Lehmann's bounds on three ¹Σ⁺ levels of BeH₂⁴⁺ (line with spacings R and 5R/4, R = 1.25 bohr)

Two electrons move in the continuum around fixed nuclei: H(1), Be and H(2) lie on a line in that order, with spacings R and 5R/4, where R = 1.25. In atomic units Ĥ = h₁ + h₂ + 1/r₁₂, with h = −∇²/2 − 1/r_H(1) − 4/r_Be − 1/r_H(2). Energies omit the nuclear repulsion, 4/1.25 + 4/1.5625 + 1/2.8125 ≈ 6.116. The point group is C∞v, of whose rotations about the z axis only multiples of 45° are used to sort the states. In the sector ¹Σ⁺ (totally symmetric), the levels are E₀ ≤ E₁ ≤ …, with each multiplet counted once. Enclose the lowest few together.

Energy bounds are rounded outwards (lower ones and ρ down, upper ones up), and certified gaps are rounded up. Heights above E₀ and their percentages come from the printed bounds.

The states of h below −0.91 are counted by the eigenvalues above 1 of its Birman–Schwinger kernel. Expanding that in 1950 Sturmians, with a bound on the rest, shows that eigenvalue number 31 is at most 0.936, so there are only 30: 10×σ + 6×π + 3×δ + φ. Gaussian orbitals |i⟩ approximate those, and 7×σ + 3×π + δ more allow for correlation. Bounds on their residuals prove h ≥ Σ eᵢ|i⟩⟨i| − 0.91(1 − P), where P projects on all 45. These are the main ones used below, with their radius about the centre of charge, their mean inverse distance from each kind of centre (which shows where they sit) and their e:

orbital | √⟨r²⟩ | ⟨1/r_H(1)⟩ | ⟨1/r_Be⟩ | ⟨1/r_H(2)⟩ | e
1σ | 0.437 | 0.80 | 4.00 | 0.64 | −9.444
2σ | 1.28 | 1.25 | 1.04 | 0.66 | −3.745
3σ | 1.47 | 0.67 | 1.05 | 0.95 | −3.402
4σ | 1.9 | 0.65 | 0.69 | 0.84 | −2.200
5σ | 2.4 | 0.61 | 0.65 | 0.53 | −1.837
6σ | 2.9 | 0.46 | 0.56 | 0.40 | −1.653
7σ | 2.9 | 0.51 | 0.44 | 0.54 | −1.278

Without repulsion a configuration has its bare energy, the sum of its e. A state with an electron outside P is only known to lie above −9.444 − 0.91 = −10.354, a ceiling on every bound from these orbitals. Bazley's projection restores part of the repulsion: by Cauchy–Schwarz, 1/r₁₂ is at least the operator that is (Q r₁₂ Q)⁻¹ on a set Q of configurations and 0 elsewhere, so that replacement lowers every level.

Alone in Q, a configuration is lifted by 1/⟨r₁₂⟩, which is less than its true ⟨1/r₁₂⟩, while the others stay at their bare energies. The lowest few are:

sector | configuration | bare | ⟨r₁₂⟩ | bare + 1/⟨r₁₂⟩ | ⟨1/r₁₂⟩
¹Σ⁺ | (1σ)² | −9.444 − 9.444 = −18.888 | 0.5472 | −17.06 | 2.50
¹Σ⁺ | 1σ 2σ | −9.444 − 3.745 = −13.189 | 1.197 | −12.35 | 1.08
¹Σ⁺ | 1σ 3σ | −9.444 − 3.402 = −12.846 | 1.430 | −12.15 | 0.981
¹Σ⁺ | 1σ 4σ | −9.444 − 2.200 = −11.644 | 1.792 | −11.09 | 0.680
¹Σ⁺ | 1σ 5σ | −9.444 − 1.837 = −11.281 | 2.241 | −10.83 | 0.667
¹Σ⁺ | 1σ 6σ | −9.444 − 1.653 = −11.097 | 2.745 | −10.73 | 0.522
¹Σ⁺ | 1σ 7σ | −9.444 − 1.278 = −10.722 | 2.724 | −10.35 | 0.437

That projection supplies a ρ ≤ Eₙ. Take the lowest n Ritz functions ψ of K correlated Gaussians, with upper bounds λ and residuals r = (Ĥ − λ)ψ. If their matrix of (Ĥ − x)(Ĥ − ρ) has k negative eigenvalues, then at least k levels lie between x and ρ, so Eₙ₋ₖ > x. That is Lehmann's bound. Even with half its kinetic energy, h is certified to stay above −18.5. So with T the electrons' kinetic energy and any s > 0, Ĥ + c ≥ (T + s)/2 for c = 37 + s/2. Dividing the product by Ĥ + c gives a weighted bound, in which (ρ + c)μ takes the place of ‖r‖² when x is near λ, for a certified μ ≥ 2⟨r|(T + s)⁻¹|r⟩. For comparison, "one by one" estimates the gap from applying that to single functions from the top down, each taking as its ρ the better of the result for the level above and Bazley's bound on it.

¹Σ⁺ has 17·18/2 (σ⊗σ) + 9·10/2 (π⊗π) + 4·5/2 (δ⊗δ) + 1·2/2 (φ⊗φ) = 209 configurations. With Q made from the lowest orbitals:

orbitals | size of Q | E₀ ≥ | E₁ ≥ | E₂ ≥ | E₃ ≥
1 | 1 | −17.061 | −13.189 | −12.846 | −11.644
2 | 3 | −17.054 | −12.846 | −12.350 | −11.644
3 | 6 | −17.002 | −12.350 | −12.107 | −11.644
5 | 7 | −16.998 | −12.350 | −12.103 | −11.644
8 | 13 | −16.991 | −12.343 | −12.100 | −11.281
12 | 25 | −16.974 | −12.308 | −12.072 | −11.072
18 | 47 | −16.970 | −12.305 | −12.071 | −11.056
30 | 83 | −16.961 | −12.296 | −12.062 | −11.056
36 | 140 | −16.908 | −12.268 | −12.028 | −11.035
45 | 209 | −16.697 | −12.231 | −11.972 | −11.021

Take n = 3, ρ = −11.021, s = 10 and c = 42. In brackets is each Ritz value's gap to its weighted lower bound, with both rounded outwards:

K | λ₀ | λ₁ | λ₂ | seconds
12 | −16.500 (1.240) | −12.055 (4.947) | −11.804 (4.696) | 0.5
24 | −16.528 (0.168) | −12.178 (1.425) | −11.909 (1.533) | 0.9
48 | −16.538 (0.025) | −12.204 (0.224) | −11.935 (0.282) | 2.4
96 | −16.5401 (0.0020) | −12.207 (0.026) | −11.939 (0.030) | 7.9
192 | −16.54025 (0.00028) | −12.2083 (0.0024) | −11.9398 (0.0031) | 26
384 | −16.540270 (0.000037) | −12.20838 (0.00035) | −11.93991 (0.00044) | 95

At K = 384, the certified gaps compare with the estimates from the matrix's diagonal alone:

level | ‖r‖²/(ρ − λ) | unweighted gap | μ(ρ + c)/(ρ − λ) | weighted gap | one by one
E₀ | 1.31/5.519270 ≈ 0.24 | 0.24 | 6.36×10⁻⁶·30.979/5.519270 ≈ 3.6×10⁻⁵ | 0.000037 | 4.4×10⁻⁵
E₁ | 1.33/1.18738 ≈ 1.1 | 1.4 | 1.32×10⁻⁵·30.979/1.18738 ≈ 0.00034 | 0.00035 | 0.0015
E₂ | 1.37/0.91891 ≈ 1.5 | 1.4 | 1.28×10⁻⁵·30.979/0.91891 ≈ 0.00043 | 0.00044 | 0.00043

level | leading configurations (uncertified) | best enclosure | height above E₀
E₀ | (1σ)² 98% | [−16.540307, −16.540270] | —
E₁ | 1σ 2σ 94% | [−12.20873, −12.20838] | [4.331540, 4.331927] (±0.0045%)
E₂ | 1σ 3σ 92% | [−11.94035, −11.93991] | [4.599920, 4.600397] (±0.0052%)